3-state Potts model on the two-sublattice honeycomb lattice, with J₁, J₂ and J₂′

The infinite two-sublattice honeycomb lattice consists of the integer points (x, y) with x − y ≡ 1 (type A) or 2 (type B) mod 3, with metric R² = x² + xy + y². Each site has one of 3 colours s, and H = Σ J δ(sᵢ, sⱼ), counting each pair once, with couplings labelled by symmetry class.

class | R² | example | pairs per site
1 | 1 | (1,0) to (0,1), A–B | 3/2
2 | 3 | (1,0) to (0,2), A–A | 3/2
2′ | 3 | (2,0) to (0,1), B–B | 3/2

Bound the ground-state energy per site, E₀, for (J₁, J₂, J₂′) = (−4, 2, 1), (3, 1, 1) and (−3, −2, 2).

With spatial averages P = ⟨δ(sᵢ, sⱼ)⟩, the energy per site is E = (3/2)J₁P₁ + (3/2)J₂P₂ + (3/2)J₂′P₂′. An inequality that holds in every state of a small cluster can be averaged over all the cluster's symmetry images. That makes it a linear constraint on these moments in any configuration, periodic or not. Below, a, b, c, … are the values on a cluster's sites, in order, and brackets give the classes of their pairs. Each step adds a constraint that the last optimum violates, and minimizes E again. The steps were picked from a wider search, with the final certificate known.

For (−4, 2, 1), E = −6P₁ + 3P₂ + (3/2)P₂′. Term by term, E ≥ −6 at the moments (P₁, P₂, P₂′) = (1, 0, 0).
On the triangle a (1,0), b (0,1), c (0,2) [ab, bc in class 1; ac in 2], weights 1, −1, 1 give ⟨Σ N²⟩ = 3 − 4P₁ + 2P₂ ≥ 1, or L₁ = 1 − 2P₁ + P₂ ≥ 0. Here N is the total weight of the sites of one colour, and 3 integers with a given sum have the least Σ N² when as equal as possible. It was −1 at the last optimum; now linear programming gives E ≥ −3 at (1, 1, 0).
On the triangle a (1,0), b (2,0), c (0,1) [ab, ac in 1; bc in 2′], weights −1, 1, 1 give ⟨Σ N²⟩ = 3 − 4P₁ + 2P₂′ ≥ 1, or L₂ = 1 − 2P₁ + P₂′ ≥ 0. It was −1, but (1/2, 0, 0) still reaches −3.
On the centred triangle a (1,0), b (−1,1), c (0,1), d (0,2) [ac, bc, cd in 1; ab, ad, bd in 2], weights 1, 1, −1, 1 give ⟨Σ N²⟩ = 4 − 6P₁ + 6P₂ ≥ 1+1, or L₃ = 1 − 3P₁ + 3P₂ ≥ 0. It was −1/2; now E ≥ −5/2 at (2/3, 1/3, 1/3).
The certificate is E + 5/2 = (3/2)L₂ + L₃, in which no term is negative. From above, a search of periodic cells suggests colour 1 where x − y ≡ 1, 2 mod 6; otherwise colour 2 (4-site cell). Per cell 4 of 6, 2 of 6 and 2 of 6 pairs are alike, which matches the optimum, so E₀ = −5/2.
Relative to the ordering energy (a uniformly random configuration’s energy minus this one’s), −1/2 + 5/2 = 2, the gap went 175%, 25%, 25%, 0, and dropping one constraint reopens it to 25% (L₂) or 25% (L₃). For general couplings the multipliers are (−3J₁ − 3J₂ − 6J₂′)/2 on L₁, 3J₂′/2 on L₂ and (J₁ + 2J₂ + 2J₂′)/2 on L₃. Varying J₂′ alone, the proof holds for 0 ≤ J₂′ ≤ 1. Below 0 the structure is beaten by colour 1 everywhere, with moments (1, 1, 1).

For (3, 1, 1), E = (9/2)P₁ + (3/2)P₂ + (3/2)P₂′. With L₁ to L₃, E ≥ 0 at (0, 0, 0).
On the centred triangle a (1,−1), b (1,0), c (2,0), d (0,1) [ab, bc, bd in 1; ac, ad, cd in 2′], unit weights give ⟨Σ N²⟩ = 4 + 6P₁ + 6P₂′ ≥ 4+1+1, or L₄ = −1 + 3P₁ + 3P₂′ ≥ 0. It was −1; now E ≥ 1/2 at (0, 0, 1/3).
On the sites of L₃, unit weights give ⟨Σ N²⟩ = 4 + 6P₁ + 6P₂ ≥ 4+1+1, or L₅ = −1 + 3P₁ + 3P₂ ≥ 0. It was −1; now E ≥ 1 at (0, 1/3, 1/3).
The certificate is E − 1 = (1/2)L₄ + (1/2)L₅ + (3/2)P₁. Take colour 1 where x − y ≡ 1, 5 mod 9; colour 2 for 2, 7; otherwise colour 3 (6-site cell). Per cell 0 of 9, 3 of 9 and 3 of 9 pairs are alike, which matches the optimum, so E₀ = 1.
Relative to the ordering energy, 5/2 − 1 = 3/2, the gap went 67%, 33%, 0, and dropping one constraint reopens it to 33% (L₄) or 33% (L₅). As P₂ = 1/3 + (1/3)L₅ − P₁, any configuration within ε of E₀ has 1/3 − (2/3)ε ≤ P₂ ≤ 1/3 + (2/3)ε.

For (−3, −2, 2), E = −(9/2)P₁ − 3P₂ + 3P₂′. With L₁ to L₅, E ≥ −21/4 at (1/2, 1, 0).
On the sites of L₄, weights 1, −1, 1, 1 give ⟨Σ N²⟩ = 4 − 6P₁ + 6P₂′ ≥ 1+1, or L₆ = 1 − 3P₁ + 3P₂′ ≥ 0. It was −1/2; now E ≥ −5 at (2/3, 1, 1/3).
The certificate is E + 5 = (3/2)L₂ + (1/2)L₆ + 3(1 − P₂). Take colour 1 at (0,1); otherwise colour 2, with periods (3,0), (0,3) (6-site √3×√3 cell). Per cell 6 of 9, 9 of 9 and 3 of 9 pairs are alike, which matches the optimum, so E₀ = −5.
Relative to the ordering energy, −3/2 + 5 = 7/2, the gap went 7.1%, 0, and dropping one constraint reopens it to 14% (L₂) or 7.1% (L₆). In this structure (0,1) and its periodic copies can each change at no cost, and no two share a term, so the residual entropy is at least (1/6) ln 2 per site.

The searches whose results were kept took 0.2 s.